Both bounds from the moments of r₁₂: a two-electron ion of nuclear charge 14 in two dimensions

In the 2D continuum, two particles around a fixed centre have, in scaled units of 196 hartrees,
H = p₁²/2 + p₂²/2 − 1/r₁ − 1/r₂ + V, with V = 1/(14r₁₂).
Bound the lowest energy E.

Final and intermediate bounds are rounded outwards (lower ones down, upper ones up), with their terms rounded in the safe direction and Δ down. Gaps come from the printed bounds.

1. The bare state. Without V the ground state is φ = exp(−2r₁ − 2r₂), at −4, and the next level is 16/9 higher. That alone gives E ≥ −4. Convolving the two clouds gives u = r₁₂ the moments ⟨uᵏ⟩ = (1/2)ᵏΓ(1 + k/2)Γ(3 + k/2)/(2Γ(1)), so
⟨1/u⟩ = 3π/4 ≈ 2.35619, ⟨u⟩ = 15π/64 ≈ 0.736311, ⟨u²⟩ = 3/4, ⟨u³⟩ = 315π/1024 ≈ 0.966408, ⟨u⁴⟩ = 3/2, ⟨u⁵⟩ = 14175π/16384 ≈ 2.71802.

2. Lower bounds. For any f(u), write ⟨f⟩φ as fφ plus a part orthogonal to φ. A state's overlap with the first is limited by its ⟨V⟩, and with the second by its excitation energy, through Cauchy–Schwarz. So E ≥ −4 + Δ whenever 0 < Δ < 16/9 and ⟨f⟩²/Δ ≥ ⟨f²/V⟩ + Var f/(16/9 − Δ).
f = 1 is Bazley's choice: ⟨1/V⟩ ≤ 10.309 allows Δ = 0.0970, so E ≥ −3.903.
f = 1 − 0.5u: f² = 1 − u + 0.25u², ⟨f⟩ ≥ 0.63184, ⟨f²/V⟩ ≤ 3.1908 and Var f ≤ 0.05197. As 0.63184²/0.1238 ≥ 3.1908 + 0.05197/(16/9 − 0.1238), E ≥ −3.8762.
f = 1 − u + 0.27u²: f² = 1 − 2u + 1.54u² − 0.54u³ + 0.0729u⁴, ⟨f⟩ ≥ 0.46618, ⟨f²/V⟩ ≤ 1.5782 and Var f ≤ 0.05254. As 0.46618²/0.1349 ≥ 1.5782 + 0.05254/(16/9 − 0.1349), E ≥ −3.8651.

3. Upper bounds. The trial state g(u)φ lies ⟨g′² + Vg²⟩/⟨g²⟩ above −4.
g = 1: E ≤ −4 + 0.16830 = −3.8317.
g = 1 + 0.05u: g² = 1 + 0.1u + 0.0025u² and g′² = 0.0025, so E ≤ −4 + (0.0025 + 0.17558)/1.0755 ≤ −3.8344.
A quadratic term would gain less than 0.0003 (uncertified).

4. A local energy, for comparison. With ρ² = r₁² + r₂², ψ = φ·e^(0.0336ρ) has Hψ/ψ = −4 − 0.0336²/2 + 0.0672(r₁ + r₂)/ρ − 0.0504/ρ + V. Since ρ ≤ r₁ + r₂ and r₁₂ ≤ √2·ρ, E ≥ −4 − 0.0336²/2 + 0.0672 ≥ −3.9334.

Result: −3.8651 ≤ E ≤ −3.8344. Relative to the trial energy's rise above step 1, 0.1656, the gaps are 41.4% (constant f), 25.2% (linear f), 18.5% (quadratic f) and 59.8% (local energy).

Second case. Two particles around a fixed centre have, in scaled units of 324 hartrees,
H = p₁²/2 + p₂²/2 − 1/r₁ − 1/r₂ + V, with V = 1/(18r₁₂).

1. The bare state. As in the last case.

2. Lower bounds. Now E ≥ −4 + Δ whenever 0 < Δ < 16/9 and ⟨f⟩²/Δ ≥ ⟨f²/V⟩ + Var f/(16/9 − Δ).
f = 1 is Bazley's choice: ⟨1/V⟩ ≤ 13.254 allows Δ = 0.07544, so E ≥ −3.92456.
f = 1 − 0.5u: f² = 1 − u + 0.25u², ⟨f⟩ ≥ 0.63184, ⟨f²/V⟩ ≤ 4.1025 and Var f ≤ 0.05197. As 0.63184²/0.09658 ≥ 4.1025 + 0.05197/(16/9 − 0.09658), E ≥ −3.90342.
f = 1 − u + 0.27u²: f² = 1 − 2u + 1.54u² − 0.54u³ + 0.0729u⁴, ⟨f⟩ ≥ 0.46618, ⟨f²/V⟩ ≤ 2.0291 and Var f ≤ 0.05254. As 0.46618²/0.10547 ≥ 2.0291 + 0.05254/(16/9 − 0.10547), E ≥ −3.89453.

3. Upper bounds. The trial state g(u)φ lies ⟨g′² + Vg²⟩/⟨g²⟩ above −4.
g = 1: E ≤ −4 + 0.13090 = −3.8691.
g = 1 + 0.04u: g² = 1 + 0.08u + 0.0016u² and g′² = 0.0016, so E ≤ −4 + (0.0016 + 0.13541)/1.0601 ≤ −3.87075.
A quadratic term would gain less than 0.0002 (uncertified).

4. A local energy, for comparison. With ρ² = r₁² + r₂², ψ = φ·e^(0.0261ρ) has Hψ/ψ = −4 − 0.0261²/2 + 0.0522(r₁ + r₂)/ρ − 0.03915/ρ + V. Since ρ ≤ r₁ + r₂ and r₁₂ ≤ √2·ρ, E ≥ −4 − 0.0261²/2 + 0.0522 ≥ −3.94815.

Result: −3.89453 ≤ E ≤ −3.87075. Relative to the trial energy's rise above step 1, 0.12925, the gaps are 41.6% (constant f), 25.3% (linear f), 18.4% (quadratic f) and 59.9% (local energy).

Third case. Two particles around a fixed centre have, in scaled units of 676 hartrees,
H = p₁²/2 + p₂²/2 − 1/r₁ − 1/r₂ + V, with V = 1/(26r₁₂).

1. The bare state. Without V the ground state is φ = exp(−2r₁ − 2r₂), at −4, and the next level is 16/9 higher. That alone gives E ≥ −4. Convolving the two clouds gives u = r₁₂ the moments ⟨uᵏ⟩ = (1/2)ᵏΓ(1 + k/2)Γ(3 + k/2)/(2Γ(1)), so
⟨1/u⟩ = 3π/4 ≈ 2.356194, ⟨u⟩ = 15π/64 ≈ 0.7363108, ⟨u²⟩ = 3/4, ⟨u³⟩ = 315π/1024 ≈ 0.9664079, ⟨u⁴⟩ = 3/2, ⟨u⁵⟩ = 14175π/16384 ≈ 2.718022.

2. Lower bounds. Now E ≥ −4 + Δ whenever 0 < Δ < 16/9 and ⟨f⟩²/Δ ≥ ⟨f²/V⟩ + Var f/(16/9 − Δ).
f = 1 is Bazley's choice: ⟨1/V⟩ ≤ 19.145 allows Δ = 0.05223, so E ≥ −3.94777.
f = 1 − 0.5u: f² = 1 − u + 0.25u², ⟨f⟩ ≥ 0.63184, ⟨f²/V⟩ ≤ 5.9258 and Var f ≤ 0.05197. As 0.63184²/0.06702 ≥ 5.9258 + 0.05197/(16/9 − 0.06702), E ≥ −3.93298.
f = 1 − u + 0.26u²: f² = 1 − 2u + 1.52u² − 0.52u³ + 0.0676u⁴, ⟨f⟩ ≥ 0.45868, ⟨f²/V⟩ ≤ 2.8338 and Var f ≤ 0.05586. As 0.45868²/0.07339 ≥ 2.8338 + 0.05586/(16/9 − 0.07339), E ≥ −3.92661.

3. Upper bounds. The trial state g(u)φ lies ⟨g′² + Vg²⟩/⟨g²⟩ above −4.
g = 1: E ≤ −4 + 0.090623 ≤ −3.90937.
g = 1 + 0.03u: g² = 1 + 0.06u + 0.0009u² and g′² = 0.0009, so E ≤ −4 + (0.0009 + 0.092957)/1.0448 ≤ −3.91016.
A quadratic term would gain less than 0.0002 (uncertified).

4. A local energy, for comparison. With ρ² = r₁² + r₂², ψ = φ·e^(0.0181ρ) has Hψ/ψ = −4 − 0.0181²/2 + 0.0362(r₁ + r₂)/ρ − 0.02715/ρ + V. Since ρ ≤ r₁ + r₂ and r₁₂ ≤ √2·ρ, E ≥ −4 − 0.0181²/2 + 0.0362 ≥ −3.96397.

Result: −3.92661 ≤ E ≤ −3.91016. Relative to the trial energy's rise above step 1, 0.08984, the gaps are 41.9% (constant f), 25.4% (linear f), 18.3% (quadratic f) and 59.9% (local energy).

Fourth case. Two particles around a fixed centre have, in scaled units of 9/4 hartrees,
H = p₁²/2 + p₂²/2 − 1/r₁ − 1/r₂ + V, with V = 2/(3r₁₂).

1. The bare state. Without V the ground state is φ = exp(−2r₁ − 2r₂), at −4, and the next level is 16/9 higher. That alone gives E ≥ −4. Convolving the two clouds gives u = r₁₂ the moments ⟨uᵏ⟩ = (1/2)ᵏΓ(1 + k/2)Γ(3 + k/2)/(2Γ(1)), so
⟨1/u⟩ = 3π/4 ≈ 2.35619, ⟨u⟩ = 15π/64 ≈ 0.736311, ⟨u²⟩ = 3/4, ⟨u³⟩ = 315π/1024 ≈ 0.966408, ⟨u⁴⟩ = 3/2, ⟨u⁵⟩ = 14175π/16384 ≈ 2.71802.

2. Lower bounds. Now E ≥ −4 + Δ whenever 0 < Δ < 16/9 and ⟨f⟩²/Δ ≥ ⟨f²/V⟩ + Var f/(16/9 − Δ).
f = 1 is Bazley's choice: ⟨1/V⟩ ≤ 1.1045 allows Δ = 0.905, so E ≥ −3.095.
f = 1 − 0.35u: f² = 1 − 0.7u + 0.1225u², ⟨f⟩ ≥ 0.74229, ⟨f²/V⟩ ≤ 0.49455 and Var f ≤ 0.02547. As 0.74229²/1.041 ≥ 0.49455 + 0.02547/(16/9 − 1.041), E ≥ −2.959.
f = 1 − 0.6u + 0.13u²: f² = 1 − 1.2u + 0.62u² − 0.156u³ + 0.0169u⁴, ⟨f⟩ ≥ 0.65571, ⟨f²/V⟩ ≤ 0.37113 and Var f ≤ 0.02606. As 0.65571²/1.055 ≥ 0.37113 + 0.02606/(16/9 − 1.055), E ≥ −2.945.

3. Upper bounds. The trial state g(u)φ lies ⟨g′² + Vg²⟩/⟨g²⟩ above −4.
g = 1: E ≤ −4 + 1.5708 ≤ −2.429.
g = 1 + 0.7u: g² = 1 + 1.4u + 0.49u² and g′² = 0.49, so E ≤ −4 + (0.49 + 2.7447)/2.3983 ≤ −2.651.
g = 1 + 0.5u + 0.1u²: g² = 1 + u + 0.45u² + 0.1u³ + 0.01u⁴ and g′² = 0.25 + 0.2u + 0.04u², so E ≤ −4 + (0.4273 + 2.5148)/2.1854 = −8285/3122 ≤ −2.653.

4. A local energy, for comparison. With ρ² = r₁² + r₂², ψ = φ·e^(0.314ρ) has Hψ/ψ = −4 − 0.314²/2 + 0.628(r₁ + r₂)/ρ − 0.471/ρ + V. Since ρ ≤ r₁ + r₂ and r₁₂ ≤ √2·ρ, E ≥ −4 − 0.314²/2 + 0.628 ≥ −3.422.

Result: −2.945 ≤ E ≤ −2.653. Relative to the trial energy's rise above step 1, 1.347, the gaps are 32.8% (constant f), 22.7% (linear f), 21.7% (quadratic f) and 57.1% (local energy).